Ground state of 16 particles with the Coulomb repulsion 1/r on a cone

16 identical classical particles lie on the cone z = 4ρ, ρ ≤ 1 (ρ is the distance from the z axis). Each of the 120 pairs adds v = 1/r, with r the straight-line distance. Enclose the lowest energy E₀ over all configurations.

Bounds, including the cost of any other n, are rounded outwards (lower ones down, upper ones up). Gaps come from the printed bounds.

The tangent in r² at r = 3.1 gives v ≥ 0.48387 − 0.016784r² (rounded outwards). All points lie in a ball of squared radius 289/64, so Σ_pairs r² ≤ 1156, and E₀ ≥ 38.6. A regular 16-gon at ρ = 1 has the distances 0.39, 0.765, 1.111, 1.414, 1.663, 1.848, 1.962, 2. Unrounded, they give v = 2.56, 1.31, 0.900, 0.707, 0.601, 0.541, 0.510, 0.500, so E₀ ≤ 118.1.

The best of 600 numerical descents (point group C1), with its particles grouped by place on the meridian, and with distances and energies from the unrounded positions:
particles | ρ | z | azimuths φ (°) | nearest r | Σv within
1 | 0 | 0 | – | 0.511 | 0
1 | 0.124 | 0.496 | 135 | 0.511 | 0
1 | 0.254 | 1.017 | 319 | 0.644 | 0
1 | 0.39 | 1.559 | 183 | 0.808 | 0
1 | 0.461 | 1.843 | 36 | 0.864 | 0
3 | 0.65 to 0.69 | 2.61 to 2.76 | 113 230 337 | 1.09 to 1.15 | 2.573
8 | 1 | 4 | 0 45 90 135 180 225 269 314 | 0.76 to 0.77 | 22.440
Pairs between rows add 46.501. The total, verified and rounded up, gives E₀ ≤ 71.514.

Let K(x, x′) = Σ_m K_m(s, s′) cos m(φ − φ′), s being the place on the meridian. If each K_m is a positive semidefinite form in a few functions of s, then Σ_ij K, with i = j included, is a sum of squares. Subtracting it and sharing the one-body terms among the pairs gives E₀ ≥ 120 min [v − 2K(x, x′) + W(x) + W(x′)] with W = −K(x, x)/15. With functions adapted to the trial configuration above, a semidefinite program picks K at sampled positions, and the minimum is then bounded rigorously on small cells that cover all positions. Its dual, the relaxed optimum, is a pair distribution that no configuration need have. The table gives its (uncertified) particle count and mean z in zones cut midway between the rows above. Gaps are relative to 16a|v′(a)| = 21.0, with a = 0.763 the median nearest distance.
functions for m = 0, 1, … | relaxed optimum | lower bound | gap | seconds
5 2 1 | 2.59 at ≈0, 0.01 at 0.42, 0.84 at 1.03, 1.65 at 1.43, 0.61 at 1.92, 1.72 at 2.66, 8.58 at 3.95 | 64.80 | 32% | 4.3
7 3 2 1 | 1.74 at ≈0, 0.33 at 0.67, 1.66 at 1, 0.17 at 1.36, 1.78 at 2.06, 1.96 at 2.7, 8.36 at 3.98 | 68.65 | 14% | 4.7
10 6 4 3 1 1 | 1.36 at ≈0, 1.27 at 0.7, 0.29 at 0.9, 1.58 at 1.55, 0.53 at 1.98, 3.07 at 2.7, 7.9 at 3.99 | 70.816 | 3.3% | 5.2
13 10 7 6 4 3 1 1 | 1.04 at ≈0, 1.02 at 0.51, 1.07 at 1.06, 0.56 at 1.5, 1.39 at 1.83, 3.12 at 2.72, 7.8 at 4 | 71.367 | 0.70% | 12
13 12 12 10 9 7 5 4 3 2 1 | 1.03 at ≈0, 1 at 0.5, 0.99 at 1.03, 0.85 at 1.51, 1.31 at 1.89, 3.01 at 2.74, 7.81 at 4 | 71.381 | 0.63% | 10

A harmonic costs nothing on a thin ring where its own sum vanishes. On the trial's largest row, the unrounded angles give Σ_ij cos m(φ − φ′) = 0.0002, 0.0008, 0.0009, 9×10⁻⁶, 0.003, 0.01, 0.01, 63.93, 0.02, 0.02 for m = 1 to 10. Most of the best kernel's gap of 0.133 is lost in passing from sampled positions to whole cells.

The number n of particles with z < 3.375 is 8 in the trial and 8.19 in the best kernel's relaxed optimum. Once n is fixed, pairs with two, one or no particles there can have separate minima. For n = 8 a new kernel gives 28 × 0.58707 + 64 × 0.593675 + 28 × 0.607941 ≥ 71.455. One more kernel is made for n = 0 to 7 together and one for n = 9 to 16 together (21 s in all), and each n takes the best bound from any kernel, the earlier ones included:
n | E, at least
0 to 5 | 73.009
6 | 72.449
7 | 71.895
8 | 71.455
9 | 71.652
10 | 72.165
11 to 16 | 72.664
Every ground state thus has n = 8, and any other n costs at least 0.13 more. In all, 71.455 ≤ E₀ ≤ 71.514, a gap of 0.28% against the tangent's 157%.